Relaxation rate of a birth–death process with inflow

A count n = 0, 1, 2, … rises by one at rate b(n) = 12 (inflow) and falls by one at rate d(n) = n + 0.5n(n − 1) + 0.02n(n − 1)(n − 2) (decay + pairwise competition + three-body loss). Bound the generator's gap Δ, with no cut-off on n.

Bounds are rounded outwards (lower ones down, upper ones up), and the constant B in Hardy's inequality is rounded up. Percentages come from the printed bounds.

For any observable f, the differences f(n+1) − f(n) decay under a tridiagonal matrix whose row n is −d(n), a(n) = b(n) + d(n+1), −b(n+1). Constants drop out, so its lowest level is Δ. A positive trial vector with successive ratios v(n) gives Chen's Barta-type bound Δ ≥ inf κ(n), κ = a(n) − d(n)/v(n−1) − b(n+1)v(n).
With v = 1, κ = 0.06n² + 0.94n + 1, and runs 1, 2, 3.12, 4.36, 5.72, 7.2, …. Its least value is at n = 0, so Δ ≥ 1.

From π(n+1)/π(n) = b(n)/d(n+1), the equilibrium π runs 0.0025, 0.0297, 0.1187, 0.2328, 0.2665, 0.1974, 0.1013, 0.0377, 0.0106, 0.0023, …, with median 4. Hardy's inequality gives Δ ≥ 1/(4B), where B is the largest product of a tail's probability and the resistance Σ1/(πb) between it and the median. From the unrounded π, the largest on each side are 0.1509 × 1.060 for n ≤ 2 and 0.1524 × 0.7347 for n ≥ 6. So Δ ≥ 1/(4 × 0.16) ≥ 1.56.

To force κ ≥ x, take p(n) = b(n+1)v(n) from the pivots p(n) = a(n) − x − b(n)d(n)/p(n−1):
n | b | d | a | p at x = 5, rounded down | at 5.1, up
0 | 12 | 0 | 13 | 8 | 7.9
1 | 12 | 1 | 15 | 8.5 | 8.39
2 | 12 | 3 | 18.12 | 8.88 | 8.73
3 | 12 | 6.12 | 22.48 | 9.2 | 8.97
4 | 12 | 10.48 | 28.2 | 9.53 | 9.08
5 | 12 | 16.2 | 35.4 | 10 | 8.9
6 | 12 | 23.4 | 44.2 | 11.1 | 7.55
7 | 12 | 32.2 | 54.72 | 14.9 | −1.55
8 | 12 | 42.72 | 67.08 | – | –
As p(7) ≥ b(8), continue with v = 1. Then κ(8 + j) − 5 ≥ 0.06j² + 1.9j + 7.36 ≥ 0, so Δ ≥ 5. The pivot −1.55 shows that a finite block has a level at or below 5.1, so Δ ≤ 5.1.

The same two tests, with x optimized:
pivots kept | tail v | Δ ≥ | Δ ≤ | width over the best upper bound | seconds
2 | 1 | 1.91 | 10.4 | 168% | 0.04
3 | 1 | 2.84 | 8.55 | 113% | 0.04
5 | 1 | 4.37 | 6.15 | 35% | 0.06
7 | 1 | 4.975 | 5.22 | 4.9% | 0.05
9 | 1 | 5.0426 | 5.0550 | 0.25% | 0.05
10 | 1 | 5.04486 | 5.0468 | 0.038% | 0.04
12 | 1 | 5.04522 | 5.04526 | <0.001% | 0.05

So 5.04522 ≤ Δ ≤ 5.04526, a width of under 0.001% of the upper bound. Hardy reaches 31% of that bound, and v = 1 reaches 20%. The test function n has ⟨b⟩/Var n ≈ 12.0/2.20, about 1.08 times that bound (uncertified).